³⁰Mg in Elliott's model with pairing: Casimir bounds

³⁰Mg is modelled as four protons and ten neutrons in the sd shell, a finite basis of six oscillator orbitals, outside ¹⁶O. In MeV,
H = −0.02 Q·Q − 0.2 P,
where Q = Σ √(16π/5) r²Y₂ is Elliott's quadrupole operator within the shell (oscillator length 1), and P is isovector pairing, which has the eigenvalue 6 on one fully coherent L = S = 0 pair. Bound the ground-state energy E.

After allowing for any numerical error, bounds are rounded outwards (lower ones down, upper ones up). Gaps come from the printed numbers.

E is at least the sum of the terms' separate minima, which group theory bounds. Q·Q = 4C − 3L(L + 1) ≤ 4C, with the SU(3) Casimir C = λ² + μ² + λμ + 3λ + 3μ. The orbital symmetry is a Young diagram of 14 boxes, with at most four columns (for the four spin–isospin states), the first two holding at least 10. Its greatest C comes from giving its rows to orbitals (n_z, n_x, n_y) in an extreme order, with λ = Σ(n_z − n_x) and μ = Σ(n_x − n_y). For [4 4 2 2 2],
4·(2,0,0) + 4·(1,1,0) + 2·(1,0,1) + 2·(0,2,0) + 2·(0,1,1) = (14, 10, 4), so (λ, μ) = (4, 6) and C = 106.
The best eight of the ten diagrams are:
diagram | quanta | (λ, μ) | C | −0.08 C
[4 4 2 2 2] | (14, 10, 4) | (4, 6) | 106 | −8.48
[4 3 3 2 2] | 4·(2,0,0) + 3·(1,1,0) + 3·(0,2,0) + 2·(1,0,1) + 2·(0,1,1) = (13, 11, 4) | (2, 7) | 94 | −7.52
[4 4 2 2 1 1] | 4·(2,0,0) + 4·(1,1,0) + 2·(1,0,1) + 2·(0,2,0) + (0,1,1) + (0,0,2) = (14, 9, 5) | (5, 4) | 88 | −7.04
[4 3 3 2 1 1] | 4·(2,0,0) + 3·(1,1,0) + 3·(1,0,1) + 2·(0,2,0) + (0,1,1) + (0,0,2) = (14, 8, 6) | (6, 2) | 76 | −6.08
[3 3 3 3 2] | 3·(2,0,0) + 3·(1,1,0) + 3·(1,0,1) + 3·(0,2,0) + 2·(0,1,1) = (12, 11, 5) | (1, 6) | 64 | −5.12
[4 3 2 2 2 1] | 4·(2,0,0) + 3·(1,1,0) + 2·(1,0,1) + 2·(0,2,0) + 2·(0,1,1) + (0,0,2) = (13, 9, 6) | (4, 3) | 58 | −4.64
[3 3 3 3 1 1] | 3·(2,0,0) + 3·(1,1,0) + 3·(1,0,1) + 3·(0,2,0) + (0,1,1) + (0,0,2) = (12, 10, 6) | (2, 4) | 46 | −3.68
[3 3 3 2 2 1] | 3·(2,0,0) + 3·(1,1,0) + 3·(0,2,0) + 2·(1,0,1) + 2·(0,1,1) + (0,0,2) = (11, 11, 6) | (0, 5) | 40 | −3.2

The SO(5) quasi-spin Casimir gives P = (14 − v)(16 − v)/8 + [t(t + 1) − T(T + 1)]/2, when v nucleons of isospin t are unpaired. For T ≥ 3, its greatest values are 22 at (v, t, T) = (0, 0, 3), 16 at (2, 1, 3), 13 at (0, 0, 5), 12 at (2, 1, 4) and 12 at (4, 2, 3). Together, E ≥ −8.48 − 0.2·22 = −12.88 MeV.

The density-matrix conditions DQG (⟨O†O⟩ ≥ 0 for O quadratic in the nucleon operators) and T1, T2 (⟨O†O + OO†⟩ ≥ 0 for cubic O), averaged over isospin with ⟨T²⟩ ≥ 12, treat the terms together. The caps Q·Q ≤ 424 and P ≤ 22 can be added to them. Gaps to the best upper bound are shares of the quadrupole energy's cap, 8.48 MeV, and the relaxations' means are uncertified.
method | bound | gap | ⟨Q·Q⟩ | ⟨P⟩ | time
separate minima | ≥ −12.88 | 16% | – | – | –
DQG | ≥ −18.48 | 82% | 704.56 | 21.90 | 80 ms
DQG, caps | ≥ −12.88 | 16% | 424.00 | 22.00 | 80 ms
DQG, T1, T2 | ≥ −13.03 | 18% | 488.57 | 16.25 | 0.7 s
DQG, T1, T2, caps | ≥ −12.45 | 11% | 424.00 | 19.83 | 0.7 s
Hartree–Fock | ≤ −9.13 | – | 366.96 | 9.00 | 0.1 s
diagonalization | ≤ −11.50 | – | 401.53 | 17.37 | 0.3 s

The DQG optimum exceeds Q·Q's cap by 280.56. Adding one cap alone raises its bound to −12.89 for Q·Q, and the other changes nothing to these digits. With T1 and T2, the optimum exceeds Q·Q's cap by 64.57. Bounding only the mean of T² admits states of lower isospin, for which these caps needn't hold. In the best trial state, the terms fall short of their caps by 0.02·(424 − 401.53) ≈ 0.45 MeV (Q·Q) and 0.2·(22 − 17.37) ≈ 0.93 MeV (P). In all, −12.45 ≤ E ≤ −11.50 MeV, with the lower bound from the row for DQG, T1, T2 and caps, whose own certificate isn't printed. Since no other term can pass its cap, the ground state has ⟨Q·Q⟩ ≥ (11.50 − 0.2·22)/0.02 ≥ 355.